Five protons and ten neutrons in the 0h11/2 shell with J = 0 and J = 11 pairing: bounds on the lowest I = 3/2, T = 5/2 level

Five protons and ten neutrons occupy one j = 11/2 orbit, a finite basis of 24 states. In MeV,
H = −n₀ − 0.5 n₁₁,
where n_J counts the pairs of angular momentum J = 0, …, 11 (isospin 1 for even J, 0 for odd). Bound E, the lowest of the 65 levels with total spin I = 3/2 and isospin T = 5/2.

Bounds are rounded outwards (lower ones down, upper ones up), and the certificate's collected terms down. Gaps and percentages come from the printed numbers.

⟨H⟩ depends only on the mean n_J ≥ 0, so minimizing it under any conditions that every state obeys bounds E from below. There are 15·14/2 = 105 pairs, so E ≥ 105·(−1) = −105. Written as a sum over pairs, T² fixes Y = n₀ + n₂ + n₄ + n₆ + n₈ + n₁₀ at T(T + 1)/2 + 3·15·13/8 = 155/2. Likewise I² fixes X = 2 n₁ + 6 n₂ + 12 n₃ + 20 n₄ + 30 n₅ + 42 n₆ + 56 n₇ + 72 n₈ + 90 n₉ + 110 n₁₀ + 132 n₁₁ at I(I + 1) + 15·13·j(j + 1) = 15/4 + 27885/4 = 6975. These sum rules give −60.85, at n₀ = 518/11, n₁₀ = 669/22 and n₁₁ = 55/2.

The square of the rank-k multipole operator (k = 2, …, 11) can't be negative. Recoupled into pairs, it is G_k = 15 + 2 Σ R_k(J) n_J ≥ 0, with R_k(J) = −12(−1)^J{11/2 11/2 J; 11/2 11/2 k} (a 6j symbol). The isovector one (k ≥ 1) is G′_k = 45 + 2 (Σ_(J even) − 3 Σ_(J odd)) R_k(J) n_J ≥ 0. The nine holes form pairs too. In a channel of w = 2J + 1 (singlet) or 3(2J + 1) (triplet) states, reordering the operators counts h_J = n_J + w(1 − 2·15/24) ≥ 0 of them, so n₀ ≥ 3/4, n₁ ≥ 3/4, n₂ ≥ 15/4, n₃ ≥ 7/4, n₄ ≥ 27/4, n₅ ≥ 11/4, n₆ ≥ 39/4, n₇ ≥ 15/4, n₈ ≥ 51/4, n₉ ≥ 19/4, n₁₀ ≥ 63/4 and n₁₁ ≥ 23/4. The SO(5) quasi-spin Casimir gives n₀ = [(15 − v)(15 − v)/4 + t(t + 1) − 35/4]/12 at seniority v and reduced isospin t. State counting allows (v, t) = (3, 3/2), (3, 1/2), (5, 5/2), (5, 3/2) and (5, 1/2), with n₀ = 31/12, 7/3, 25/12, 5/3 and 17/12, and two more, down to 11/12, so 11/12 ≤ n₀ ≤ 31/12.

Of these 35 inequalities the minimum violates 21. Each step imposes the violated one that raises the bound most. Only the closest runners-up are named, and bounds come from the unrounded minima.
1. Imposing n₀ ≤ 31/12 gives E ≥ −16.34, at n₀ = 31/12, n₆ = 683/10, n₈ = 397/60 and n₁₁ = 55/2. In its place, G₁₁ (which was −79) would give −28.01, G₇ (which was −82) would give −32.84 and G₉ (which was −79) would give −33.02.
2. G′₁ = 45 − (286 n₀ − 834 n₁ + 262 n₂ − 714 n₃ + 206 n₄ − 498 n₅ + 118 n₆ − 186 n₇ − 2 n₈ + 222 n₉ − 154 n₁₀ + 726 n₁₁)/143 is −156 there. Imposing G′₁ ≥ 0 gives E ≥ −10.97, at n₀ = 31/12, n₁ ≈ 10.73, n₂ ≈ 33.66, n₁₀ ≈ 41.25 and n₁₁ ≈ 16.77. In its place, n₉ ≥ 19/4 would give −13.96, n₇ ≥ 15/4 would give −14.46 and n₅ ≥ 11/4 would give −14.96.
3. Imposing n₉ ≥ 19/4 gives E ≥ −9.37, at n₀ = 31/12, n₁ ≈ 9.19, n₂ ≈ 33.66, n₉ = 19/4, n₁₀ ≈ 41.25 and n₁₁ ≈ 13.56. In its place, n₇ ≥ 15/4 would give −10.20.
4. Imposing n₇ ≥ 15/4 gives E ≥ −8.59, at n₀ = 31/12, n₁ ≈ 7.00, n₂ ≈ 33.66, n₇ = 15/4, n₉ = 19/4, n₁₀ ≈ 41.25 and n₁₁ ≈ 12.00. In its place, n₅ ≥ 11/4 would give −9.07.
5. Imposing n₅ ≥ 11/4 gives E ≥ −8.29, at n₀ = 31/12, n₁ = 155/32, n₂ ≈ 33.66, n₅ = 11/4, n₇ = 15/4, n₉ = 19/4, n₁₀ ≈ 41.25 and n₁₁ = 365/32. In its place, n₃ ≥ 7/4 would give −8.52.
6. Imposing n₃ ≥ 7/4 gives E ≥ −8.22, at n₀ = 31/12, n₁ ≈ 3.23, n₂ ≈ 33.66, n₃ = 7/4, n₅ = 11/4, n₇ = 15/4, n₉ = 19/4, n₁₀ ≈ 41.25 and n₁₁ ≈ 11.27. In its place, n₄ ≥ 27/4 would give no gain.
7. Imposing n₄ ≥ 27/4 gains nothing, but moves the minimum to n₀ = 31/12, n₁ ≈ 3.23, n₂ ≈ 27.82, n₃ = 7/4, n₄ = 27/4, n₅ = 11/4, n₇ = 15/4, n₉ = 19/4, n₁₀ ≈ 40.34 and n₁₁ ≈ 11.27.
8. Imposing n₆ ≥ 39/4 gains nothing, but moves the minimum to n₀ = 31/12, n₁ ≈ 3.23, n₂ ≈ 21.45, n₃ = 7/4, n₄ = 27/4, n₅ = 11/4, n₆ = 39/4, n₇ = 15/4, n₉ = 19/4, n₁₀ ≈ 36.97 and n₁₁ ≈ 11.27.
9. Imposing n₈ ≥ 51/4 gains nothing, but moves the minimum to n₀ = 31/12, n₁ ≈ 3.23, n₂ ≈ 16.79, n₃ = 7/4, n₄ = 27/4, n₅ = 11/4, n₆ = 39/4, n₇ = 15/4, n₈ = 51/4, n₉ = 19/4, n₁₀ ≈ 28.88 and n₁₁ ≈ 11.27.
10. G₃ = 15 − (6006 n₀ + 4998 n₁ + 3198 n₂ + 1006 n₃ − 1058 n₄ − 2450 n₅ − 2730 n₆ − 1722 n₇ + 294 n₈ + 2358 n₉ + 2574 n₁₀ − 2178 n₁₁)/3003 is −19.9 there. Imposing G₃ ≥ 0 gains nothing, but moves the minimum to n₀ = 31/12, n₁ ≈ 3.23, n₂ ≈ 4.38, n₃ = 7/4, n₄ ≈ 21.09, n₅ = 11/4, n₆ = 39/4, n₇ = 15/4, n₈ = 51/4, n₉ = 19/4, n₁₀ ≈ 26.95 and n₁₁ ≈ 11.27.
11. G₄ = 15 + (6006 n₀ + 4326 n₁ + 1614 n₂ − 1058 n₃ − 2593 n₄ − 2345 n₅ − 525 n₆ + 1659 n₇ + 2373 n₈ + 333 n₉ − 2871 n₁₀ + 1089 n₁₁)/3003 is −4.51 there. Imposing G₄ ≥ 0 gains nothing, but moves the minimum to n₀ = 31/12, n₁ ≈ 3.228, n₂ ≈ 6.033, n₃ = 7/4, n₄ ≈ 16.825, n₅ = 11/4, n₆ ≈ 12.866, n₇ = 15/4, n₈ = 51/4, n₉ = 19/4, n₁₀ ≈ 26.442 and n₁₁ ≈ 11.272.
12. G₁₀ = 15 + (58786 n₀ − 31654 n₁ − 3230 n₂ + 25194 n₃ − 28101 n₄ + 19551 n₅ − 9709 n₆ + 3535 n₇ − 931 n₈ + 169 n₉ − 19 n₁₀ + n₁₁)/29393 is −0.92 there. Imposing G₁₀ ≥ 0 gains nothing, but moves the minimum to n₀ = 31/12, n₁ ≈ 3.23, n₂ ≈ 6.57, n₃ = 7/4, n₄ ≈ 15.45, n₅ = 11/4, n₆ ≈ 13.87, n₇ = 15/4, n₈ = 51/4, n₉ = 19/4, n₁₀ ≈ 26.28 and n₁₁ ≈ 11.27.
13. G′₄ = 45 + (6006 n₀ − 12978 n₁ + 1614 n₂ + 3174 n₃ − 2593 n₄ + 7035 n₅ − 525 n₆ − 4977 n₇ + 2373 n₈ − 999 n₉ − 2871 n₁₀ − 3267 n₁₁)/3003 is −2.84 there. Imposing G′₄ ≥ 0 gains nothing, but moves the minimum to n₀ = 31/12, n₁ ≈ 3.23, n₂ ≈ 7.61, n₃ = 7/4, n₄ ≈ 12.77, n₅ = 11/4, n₆ ≈ 15.83, n₇ = 15/4, n₈ = 51/4, n₉ = 19/4, n₁₀ ≈ 25.96 and n₁₁ ≈ 11.27.
14. G₅ = 15 − (14586 n₀ + 8466 n₁ − 102 n₂ − 5950 n₃ − 5695 n₄ − 307 n₅ + 4953 n₆ + 4269 n₇ − 2445 n₈ − 5625 n₉ + 4851 n₁₀ − 1089 n₁₁)/7293 is −2.89 there. Imposing G₅ ≥ 0 gains nothing, but moves the minimum to n₀ = 31/12, n₁ ≈ 3.23, n₂ ≈ 6.95, n₃ = 7/4, n₄ ≈ 14.23, n₅ = 11/4, n₆ ≈ 14.24, n₇ = 15/4, n₈ ≈ 13.95, n₉ = 19/4, n₁₀ ≈ 25.56 and n₁₁ ≈ 11.27.
Now all 35 hold, and n₄ ≥ 27/4, n₆ ≥ 39/4, n₈ ≥ 51/4, G₄ and G₁₀ are no longer tight. For a certificate, subtract the conditions with rounded multipliers, collect terms, and give all 105 pairs the lowest coefficient:
H ≥ H − (31/12 − n₀) − 0.03438 G′₁ − 0.3385 h₉ − 0.2077 h₇ − 0.1077 h₅ − 0.03846 h₃ − 0.2673 (Y − 155/2) + 0.0009615 (X − 6975)
≥ 12.62908 − 0.19854 n₀ − 0.19859 n₁ − 0.19855 n₂ − 0.19859 n₃ − 0.19855 n₄ − 0.19859 n₅ − 0.19855 n₆ − 0.19858 n₇ − 0.19856 n₈ − 0.19860 n₉ − 0.19856 n₁₀ − 0.19854 n₁₁
≥ 12.62908 − 105·0.19860 ≥ −8.23. The unrounded certificate, which isn't printed, proves the stronger −8.22.
Leaving out one group at a time, the linear program falls to −9.51 without seniority, to −9.35 without the G′_k and to −8.86 without the hole pairs, and can spare the even-rank G_k or the odd-rank G_k.

Trial states in this sector bound E from above. One of greatest G₂, with n_J ≈ 1.46, 1.23, 7.67, 3.03, 11.84, 3.76, 14.60, 4.56, 17.57, 5.75, 24.36, 9.16, gives E ≤ −6.03. The best I = 3/2, T = 5/2 vector in 2,585 determinants (1 s), with n_J ≈ 2.48, 1.02, 5.84, 2.95, 10.87, 3.66, 16.07, 5.45, 18.69, 5.81, 23.56, 8.60, gives E ≤ −6.77. The best vector's excess of 1.46 MeV over −8.23 comes from the certificate's terms (multiplier times value in the unrounded state), led by 0.03438·13.9 for G′₁ (33%), 0.3385·1.06 for h₉ (25%), 0.2077·1.70 for h₇ (24%), 1·0.107 for (31/12 − n₀) (7%) and 0.1077·0.913 for h₅ (7%).

For O of the form a†a†a† (T1) or a†a†a (T2), the three-body terms of O†O + OO† ≥ 0 cancel, which leaves 61 matrix conditions on the n_J, of size ≤ 12. Another minimum of the linear program violates 26, above all T2 at rank 7/2 and isospin 1/2. That one implies 7 n₀ − 64 n₁ + 32 n₂ + 20 n₃ + 2 n₄ + 48 n₅ − 11 n₆ + 3 n₇ + 17 n₈ + 50 n₉ − 20 n₁₀ − 20 n₁₁ ≥ 0, where step 14 has −178, and this cut alone gives −8.20. With all 61, a minimum (uncertified) has n_J ≈ 2.58, 1.45, 7.05, 2.95, 12.01, 3.76, 14.23, 4.13, 17.29, 5.18, 24.34, 10.03.
conditions | E ≥ | gap | time
sum rules | −60.85 | 3512% | <1 ms
linear program | −8.22 | 94% | 6 ms
+ T1 | −8.21 | 94% | 40 ms
+ T2 | −7.60 | 54% | 0.1 s
Gaps to the upper bound are shares of the 1.54 MeV of binding below −5.23, the mean energy of all T = 5/2 states. So −7.60 ≤ E ≤ −6.77 MeV, with the lower bound from the T2 row, whose own certificate isn't printed.

Adding ⟨H⟩ ≤ −6.77 and extremizing each n_J encloses its mean in the true lowest state.
J | linear program | + T1, T2
0 | 1.13 to 2.59 | 1.67 to 2.59
1 | 0.75 to 4.15 | 0.75 to 2.82
2 | 3.75 to 11.59 | 4.43 to 9.10
3 | 1.75 to 6.58 | 1.75 to 4.75
4 | 6.75 to 18.59 | 7.49 to 15.43
5 | 2.75 to 8.13 | 2.75 to 6.05
6 | 9.75 to 22.79 | 12.57 to 18.41
7 | 3.75 to 9.13 | 3.75 to 7.69
8 | 12.75 to 30.31 | 15.65 to 26.83
9 | 4.75 to 9.04 | 4.75 to 7.77
10 | 15.87 to 27.82 | 18.67 to 25.95
11 | 8.37 to 11.28 | 8.37 to 10.20
An average state of this isospin has n₀ = 155/132, so the lowest one has at least 1.4 times as many J = 0 pairs.